Stark shift of singlet SnBr₂ at 15 kV/cm

Treat singlet SnBr₂ as a rigid rotor with principal axes a, b and c, ignoring nuclear spin. Its calculated dipole (B3LYP/def2-TZVPPD) is 3.19 D along the b axis. With no angular momentum about the field, a state is a function of the field's direction n = (x, y, z) in the frame (a, b, c). In GHz, with its rounded rotational constants, a coupling of 0.5034 per D·kV/cm and L = −i n×∇ on the unit sphere,

H = 2.8 L_x² + 0.832 L_y² + 0.641 L_z² − 24.1y.

Bound its lowest eigenvalue E, and how well 15 kV/cm orients the dipole. All claims are about this model, not about experiment.

Bounds, including derived ones and any figure marked "at least", are rounded outwards (lower ones down, upper ones up). Gaps and percentages come from the printed bounds.

The field term alone gives E ≥ −24.1. To use the kinetic energy, take Barta's bound E ≥ min Hψ/ψ with ψ = exp(k·n). The linear part of this local energy is (3.441k_y − 24.1)y, when k_x = k_z = 0, and the rest is −2.8(n×k)_x² − 0.832(n×k)_y² − 0.641(n×k)_z². Cancelling the linear part, with k ≈ (0, 7, 0), proves E ≥ −138, worse than before. The better choice k = (0, 1.9, 0) has

Hψ/ψ ≈ −17.562y − 2.314x² − 10.108z².

Add 10.11(x² + y² + z² − 1), which is zero, and complete the squares:

7.796x² + 10.11(y − 0.8686)² + 0.002z² − 17.737.

Done in exact fractions, this gives E ≥ −17.74.

From above, k = (0, 2.6, 0) has |⟨n⟩| = coth 2|k| − 1/(2|k|) = 0.807753, with |k| = 2.60000, and energy (0.807753/2.60000)(1.7205·2.6² − 24.1·2.6). Hence E ≤ −15.85.

For a convergent ladder, keep the spherical harmonics up to J, and within the rest replace the field term by its minimum, −24.1. That lowers H and leaves only shell J + 1 coupled; higher shells lie above 0.641(J + 2)(J + 3) − 24.1. At J = 0 the coupled levels solve E = −24.1²/[3(−20.66 − E)], the rest of shell 1 lies at −22.63 and −20.47, and the bound is the least of all these.

J | lower | Ritz (upper) | gap/|E| | time
0 | −28 | 0 | 173% | 4 ms
1 | −24 | −12 | 74% | 6 ms
2 | −20.1 | −15.3 | 30% | 6 ms
3 | −16.75 | −16.02 | 4.5% | 6 ms
4 | −16.177 | −16.135 | 0.26% | 8 ms
5 | −16.1516 | −16.1493 | 0.014% | 9 ms
6 | −16.150501 | −16.150405 | 0.00059% | 10 ms
7 | −16.150463 | −16.150459 | 2.5×10⁻⁵% | 10 ms
8 | −16.150462 | −16.150461 | 6.2×10⁻⁶% | 20 ms

So the exponentials miss E by 9.8% from below and 1.9% from above, and the ladder passes them at J = 3 and J = 3. Second-order perturbation theory, −(24.1²/3.441)/3 = −56.3, is too low by at least 40. Harmonic libration about the field, with quanta 5.558 and 11.62, gives half their sum less 24.1, or −15.51, too high by at least 0.64.

E is concave in the field, and its slope against the relative field is −24.1⟨cos⟩, for the angle between dipole and field. At 14.85 and 15.15 kV/cm it is at least −15.95274 and −16.34841, against at most −16.15046 midway. So (−15.95274 + 16.15046)/0.01 ≤ 24.1⟨cos⟩ ≤ (−16.15046 + 16.34841)/0.01, and for singlet SnBr₂ ⟨cos⟩ lies in [0.82041, 0.82137]. The next eigenvalue of this H, 1.473 above E without a field, lies in [−10.76829, −10.76828] by the last row's matrices, which is 5.38217 to 5.38219 above it.

Gaps and ratios use the printed bounds unless stated. Intermediate decimals and uncertified values are each rounded from full precision. The comparisons with E use the table's best bounds, which are tighter than the worked exponentials'.